Weighted clusters for the spin-1/2 Heisenberg model on a six-coordinated hexagonal net, J = (1, 1)

Spins 1/2 sit on an infinite six-coordinated hexagonal net. Its 3D cell has three sites (A1 to A3), and A2(1,3,0) is A2 shifted by (1,3,0) cells. Each cell's nine bonds form two symmetry classes:
class 1, J₁ = 1: A1–A2, A1–A2(1,3,0), A1–A3(0,0,1), A1–A3(−2,1,1), A2–A3, A2–A3(−3,−2,0) (making separate nets)
class 2, J₂ = 1: A1–A1(1,1,0), A2–A2(1,0,0), A3–A3(0,1,0) (making chains)
H = Σ J Sᵢ·Sⱼ counts each bond once, with ħ = 1. Bound the ground-state energy per site, e.

Bounds are rounded outwards (lower ones down, upper ones up), and a tiny safety margin can shift even round values. Gaps and percentages come from the printed numbers.

Let c₁, c₂ be the means of ⟨S·S⟩ over each class. Then e = 2c₁ + c₂. Adding angular momenta shows 4c₁ + 2c₂ ≥ −2 on a six-arm star (A1, A2, A3(0,0,1), A1(1,1,0), A1(−1,−1,0), A2(1,3,0), A3(−2,1,1)). Multiplying by 0.5 gives e ≥ −1.0000.

Any state bounds e from above. These repeat a unit along the given cell vectors, perhaps with commuting or disjoint gates on top, so that interval arithmetic can evaluate them on the infinite lattice.
optimized unit | repeated by | e ≤
21 unentangled spins | (3,2,0) (2,−1,0) (1,0,1) | −0.5452
21 spins with 63 commuting gates exp(−iθSᶻSᶻ), one a bond, in local axes | (3,2,0) (2,−1,0) (1,0,1) | −0.6884
one 16-site and one 5-site cluster | (3,2,0) (2,−1,0) (1,0,1) | −0.6030
one 16-site and one 5-site cluster joined by five 4-site gates | (3,2,0) (2,−1,0) (1,0,1) | −0.6412

For Anderson's cluster bound, spread one cell's total couplings, 6 for c₁ and 3 for c₂, over the matching terms in a cluster, to make an operator W. Averaged over its symmetry copies, ⟨W⟩ = 3e in the ground state, so e ≥ λ/3 for its lowest eigenvalue λ. The weights can be tuned, and other terms added with weights that cancel over equivalent places, since neither changes that average. These are five of 46 clusters tried with tuned weights, each the best trade-off of bound and simplicity in its size range, except V, picked as a weaker contrast:
I, A1 with four of its six neighbours: A1, A1(1,1,0), A1(−1,−1,0), A2, A2(1,3,0)
II, A1 with its six neighbours: A1, A1(1,1,0), A1(−1,−1,0), A2, A2(1,3,0), A3(0,0,1), A3(−2,1,1)
III, A1 with its six neighbours and four further sites: A1, A1(1,1,0), A1(−1,−1,0), A2, A2(1,3,0), A3(0,0,1), A3(−2,1,1), A3(0,1,1), A3(−2,0,1), A1(2,2,0), A1(−2,−2,0)
IV, a class-1 bond with its ten neighbours and one further site: A1, A2, A1(−1,−1,0), A2(−1,0,0), A2(1,0,0), A1(1,1,0), A3, A3(0,0,1), A1(−1,−3,0), A2(1,3,0), A3(−2,1,1), A3(−3,−2,0), A2(1,1,0)
V, a class-2 bond with eight of its ten neighbours and three further sites: A1, A1(1,1,0), A2(1,1,0), A2(1,3,0), A1(−1,−1,0), A1(2,2,0), A3(0,0,1), A3(−1,2,1), A2(0,2,0), A2(2,2,0), A2(1,2,0), A3(1,1,1), A3(−2,1,1)

The table has certified lower bounds on e, with the number of free weights in brackets. The gap is from a row's best bound to the best trial state's energy, relative to that energy's magnitude, 0.6884.
cluster | sites | bonds by class | equal weights | tuned weights | added pair terms | added four-site terms | gap | seconds
I | 5 | 2+2 | −1.1754 | none free | none free | none free | 71% | <0.1
II | 7 | 4+2 | −1.0001 | −1.0001 (1) | none free | none free | 45% | <0.1
III | 11 | 4+6 | −1.1837 | −1.0001 (3) | −0.9639 (6) | none free | 40% | 0.4
IV | 13 | 8+4 | −1.0713 | −0.9968 (10) | −0.9190 (36) | not run | 33% | 5
V | 13 | 8+5 | −1.1366 | −1.0455 (5) | −0.9774 (15) | not run | 42% | 2
On IV, tuned weights close 19% of the gap from −1.0713 and added pair terms 20%. The 11 sites of III beat the 13 of V by 0.0135.

Number the sites of II from 1 to 7. Equal weights put 1.5 for c₁ on 1–4, 1–5, 1–6, 1–7; 1.5 for c₂ on 1–2, 1–3. For total Sᶻ = 1/2, 3/2, 5/2, 7/2, W's lowest levels are −3.0000, −3.0000, −3.0000, 2.2500. Interval Cholesky factorization proves W ≥ −3.0001, so e ≥ −1.0001.

The best lower bound is the table's entry for IV with added pair terms, whose certificate isn't printed. So −0.9190 ≤ e ≤ −0.6884, which is 0.1432 to 0.3738 below the unentangled state's −0.5452. Diagonalizing 9 sites with periods (1,2,0) (1,−1,0) (0,0,1) gives an uncertified −0.5833, which the upper bound rules out for the infinite lattice.
uncertified mean | optimum of cluster IV | best trial state | difference × coefficient in e
c₁ | −0.3121 | −0.2940 | 0.0362
c₂ | −0.2947 | −0.1005 | 0.1942
The last column adds up to 0.2304, which differs from cluster IV's gap of 0.2306 owing to rounding.

Retuning cluster IV, without added terms, at other values of J₂ gives these bounds, beside its uncertified means:
J₂ | e ≥ | c₁ | c₂
0.25 | −0.7875 | −0.37 | −0.21
0.5 | −0.8471 | −0.36 | −0.26
0.75 | −0.9175 | −0.35 | −0.30
1.25 | −1.0834 | −0.32 | −0.36
1.5 | −1.1761 | −0.30 | −0.38
2 | −1.3753 | −0.27 | −0.41
Used as a trial state at another J₂, the original ground state has energy e + (c₂)(J₂ − 1), which can't be below that row's bound. Since e ≤ −0.6884, J₂ = 2 gives c₂ ≥ (−1.3753 + 0.6884)/1 ≥ −0.687 and J₂ = 0.25 gives c₂ ≤ (−0.7875 + 0.6884)/(−0.75) ≤ 0.133.